Classical Heisenberg spins on the square tube, with J₁, J₁′, J₂ and J₃

The infinite square tube consists of the integer points (x, y, z) with y and z each 0 or 1, with metric R² = x² + y² + z². Each site has a classical unit vector S in three dimensions, and H = Σ J Sᵢ·Sⱼ, counting each pair once, with couplings labelled by symmetry class.

class | R² | example | pairs per site
1 | 1 | (0,0,0) to (0,1,0) | 1
1′ | 1 | (0,0,0) to (1,0,0) | 1
2 | 2 | (0,0,0) to (1,1,0), ends share no class-1 neighbours | 2
3 | 3 | (0,0,0) to (1,1,1) | 1

Bound the ground-state energy per site, E₀, for (J₁, J₁′, J₂, J₃) = (12, −5, −4, −5), (−3, 1, −1, 1), (−3, −1, 2, 2) and (12, −4, −7, 3).

The Luttinger–Tisza method relaxes |S| = 1 on every site to ⟨|S|²⟩ = 1 on average. The energy is then a quadratic form in Fourier modes, so E₀ ≥ min λ(k), where λ is the lowest eigenvalue of Λ = ½ Σ J e^(ik·r), summed over the separations r from one sublattice to another. Here k·r = ux, and the sublattices are those of (0,0,0), (0,0,1), (0,1,0) and (0,1,1). The nonzero upper entries are
Λ₁₁ = Λ₂₂ = Λ₃₃ = Λ₄₄ = J₁′ cos u
Λ₁₂ = Λ₁₃ = Λ₂₄ = Λ₃₄ = (1/2)J₁ + J₂ cos u
Λ₁₄ = Λ₂₃ = J₃ cos u

Symmetric points of the zone, with some exact eigenvalues, are:
k₁ = 0°: J₁′ + J₃ − J₁ − 2J₂, J₁′ − J₃ (×2), J₁ + J₁′ + 2J₂ + J₃
k₂ = 180°: J₁ − J₁′ − 2J₂ − J₃, 2J₂ − J₁ − J₁′ − J₃, J₃ − J₁′ (×2)

For (12, −5, −4, −5), in terms of each class's mean C = ⟨Sᵢ·Sⱼ⟩, the energy per site is E = 12C₁ − 5C₁′ − 8C₂ − 5C₃ ≥ −30. A squared sum of the spins a, b, c, … of a cluster is never negative, and averaging it over the cluster's symmetry images constrains these means. Brackets give the classes of its pairs.
On the rectangle a (0,0,0), b (1,1,0), c (0,0,1), d (1,1,1) [ac, bd in class 1; ab, cd in 2; ad, bc in 3], ⟨|a − b + c − d|²⟩ = 4 + 4C₁ − 4C₂ − 4C₃, so L₁ = 1 + C₁ − C₂ − C₃ ≥ 0.
On the square a (0,0,0), b (1,0,0), c (0,1,0), d (1,1,0) [ac, bd in 1; ab, cd in 1′; ad, bc in 2], ⟨|a − b + c − d|²⟩ = 4 + 4C₁ − 4C₁′ − 4C₂, so L₂ = 1 + C₁ − C₁′ − C₂ ≥ 0. So E + 14 = 5L₁ + 3L₂ + 4(1 + C₁) + 2(1 − C₁′) ≥ 0.
In floating point, λ = −14, −10 at the symmetric points. The least found is −14, at k₁.
Collinear spins at azimuth k·r + φ on the site at r (one φ for each sublattice), with k = 0°, φ = (0°, 180°, 180°, 0°), all at polar angle 90° (as whenever none is given), have C = (−1, 1, −1, 1) and E = −14. So E₀ = −14. Relative to the size of the upper bound, the gaps were 114% (bonds) and 0 (squares). The lower bound used only ⟨|S|²⟩ = 1, so it holds for every mode. The uniform mode has eigenvalue −6, so at magnetization M, E ≥ −14 + 8M², and a field h ≥ 16, which adds −hM, saturates the spins.

For (−3, 1, −1, 1), E = −3C₁ + C₁′ − 2C₂ + C₃ ≥ −7.
On the sites of L₁, ⟨|a − b − c + d|²⟩ = 4 − 4C₁ − 4C₂ + 4C₃, so L₃ = 1 − C₁ − C₂ + C₃ ≥ 0.
On the sites of L₂, ⟨|a + b − c − d|²⟩ = 4 − 4C₁ + 4C₁′ − 4C₂, so L₄ = 1 − C₁ + C₁′ − C₂ ≥ 0. So E + 3 = L₃ + L₄ + (1 − C₁) ≥ 0.
Here λ = −3, −3 at the symmetric points. The least found is −3, at every k sampled.
Collinear spins with k = 180°, φ = (0°, 0°, 0°, 0°) have C = (1, −1, −1, −1) and E = −3. So E₀ = −3. The gaps were 133% (bonds) and 0 (squares).

For (−3, −1, 2, 2), E = −3C₁ − C₁′ + 4C₂ + 2C₃ ≥ −10.
On (0,0,0), (1,0,0), (0,1,0) [ac in 1; ab in 1′; bc in 2], ⟨|b + 2c − a|²⟩ = 6 − 4C₁ − 2C₁′ + 4C₂, so L₅ = 3 − 2C₁ − C₁′ + 2C₂ ≥ 0. So E + 8 = L₅ + (1 − C₁) + 2(1 + C₂) + 2(1 + C₃) ≥ 0.
Here λ = −3, −8 at the symmetric points. The least found is −8, at k₂.
Collinear spins with k = 180°, φ = (0°, 0°, 0°, 0°) have C = (1, −1, −1, −1) and E = −8. So E₀ = −8. The gaps were 25% (bonds) and 0 (squares).

For (12, −4, −7, 3), E = 12C₁ − 4C₁′ − 14C₂ + 3C₃ ≥ −33. Better, E + 25 = 4L₂ + 8(1 + C₁) + 10(1 − C₂) + 3(1 + C₃) ≥ 0.
Here λ = −7, −25 at the symmetric points. The least found is −25, at k₂.
Collinear spins with k = 180°, φ = (0°, 180°, 180°, 0°) have C = (−1, −1, 1, −1) and E = −25. So E₀ = −25. The gaps were 32% (bonds) and 0 (squares).